11 particles with the Riesz repulsion 1/r⁹ in a periodic 3D cell

11 identical classical particles lie in a periodic cell of volume 11, which is a cube. They and their images interact by v(r) = 1/r⁹. Enclose e₀, the least value of the energy per particle e.

Bounds, including those on the frustration, are rounded outwards (lower ones down, upper ones up). Gaps come from the printed bounds.

The edges are 2.224, 2.224, 2.224, and the wave exp(2πik·x) with indices (n₁ n₂ n₃) has k² = q/4.946, where q = n₁² + n₂² + n₃². Take Ewald's split v = s + w with s = ∫ exp(−τr²) τ^(7/2) dτ/Γ(9/2) over τ > π, and let a hat denote the Fourier transform. Then e = b + ½ Σ s(r) + ½ Σ m ŵ(k). The first sum is over a particle's partners and images, averaged over particles, and the second over k ≠ 0, with m = |Σ exp(2πik·x)|²/121. The constant is b = [ŵ(0) − w(0)]/2 = 0.825. Both sums are nonnegative, so e₀ ≥ 0.82.

A Bravais lattice fits if its reciprocal basis has integer indices with determinant ±11. The best found are:
basis | q | first three r (partners) | ½ Σ s | ½ Σ m ŵ | e, at most
(1 0 2) (2 −1 0) (1 2 −1) | 5, 5, 6 | 0.927 (2), 1.089 (2), 1.107 (2) | 2.23 | 0.29 | 3.35
(1 0 1) (2 2 −1) (2 −1 −2) | 2, 9, 9 | 0.834 (2), 0.858 (2), 0.881 (2) | 10.65 | 0.94 | 12.5
(1 −1 −1) (1 0 2) (2 2 −1) | 3, 5, 9 | 0.756 (2), 1.031 (2), 1.246 (2) | 12.15 | 0.57 | 13.6
(1 0 1) (1 −1 −2) (1 3 −1) | 2, 6, 11 | 0.671 (2), 0.948 (2), 1.161 (4) | 36.9 | 1.0 | 38.8
The best of 304 numerical descents is lower by 0.61. A particle's nearest partners average 0.73 at 0.99, 0.73 at 1.01, 2.18 at 1.04–1.05, 2.18 at 1.08–1.09, 0.73 at 1.10 and 1.45 at 1.12–1.13, and its verified energy gives e₀ ≤ 2.74.

Following Delsarte and Yudin, move a function g(x) = Σ g_k cos(2πk·x)/11 from the first sum to the second. Both stay nonnegative if g lies below s summed over images and g_k ≥ −ŵ(k), and the bound rises by [g₀ − g(0)]/2. Linear programs find g, and Taylor bounds on boxes prove the inequality. Gaps are relative to the 1.92 between b and the upper bound. Unused waves have g_k = 0, so their ½ Σ m ŵ is dropped, which is listed for the best trial on the same scale. The relaxed (dual) optimum can give an unused wave an impossible m ≤ −0.002, and the first with k² < 5.5 is named.
q up to | waves | lower bound | gap | dropped | violated | seconds
1 | 6 | 1.12 | 84% | 14% | m(1 1 0) = −0.21 | 0.1
3 | 26 | 1.91 | 43% | 12% | m(2 0 0) = −0.29 | 0.2
6 | 80 | 2.26 | 25% | 0.81% | m(3 1 1) = −0.083 | 0.2
12 | 178 | 2.33 | 21% | under 0.1% | m(3 2 0) = −0.14 | 0.3
18 | 340 | 2.37 | 19% | under 0.1% | m(4 2 0) = −0.049 | 0.4
24 | 484 | 2.38 | 19% | under 0.1% | m(5 1 0) = −0.077 | 0.5
So 2.38 ≤ e₀ ≤ 2.74.

Some waves of the best certificate, with m averaged over those related by symmetry (uncertified; 0 means zero within the solvers' tolerance):
indices | number | q | k | ŵ | ŵ + g_k | m, relaxed | m, trial
(1 0 0) | 6 | 1 | 0.450 | 2.05 | 7.09 | 0 | 0.00068
(1 1 0) | 12 | 2 | 0.636 | 0.908 | 3.09 | 0 | 0.0047
(1 1 1) | 8 | 3 | 0.779 | 0.416 | 1.16 | 0 | 0.0054
(2 0 0) | 6 | 4 | 0.899 | 0.195 | 0.290 | 0 | 0.016
(2 1 0) | 24 | 5 | 1.005 | 0.0927 | 0 | 0.084 | 0.048
(2 1 1) | 24 | 6 | 1.101 | 0.0446 | 0 | 0.23 | 0.30
(2 2 0) | 12 | 8 | 1.272 | 0.0106 | 0 | 0.27 | 0.11
(2 2 1) | 24 | 9 | 1.349 | 0.00522 | 0 | 0.063 | 0.024
(3 0 0) | 6 | 9 | 1.349 | 0.00522 | 0 | 0.24 | 0.038
Over all waves, and from unrounded values, the trial's ½ Σ (ŵ + g_k) m is 56% of the gap, with 24% from (1 1 0), and its pairs' s − g is the rest.

The infinite fcc crystal has e = 2.208. This cell provably frustrates it, by between 0.17 and 0.54 per particle.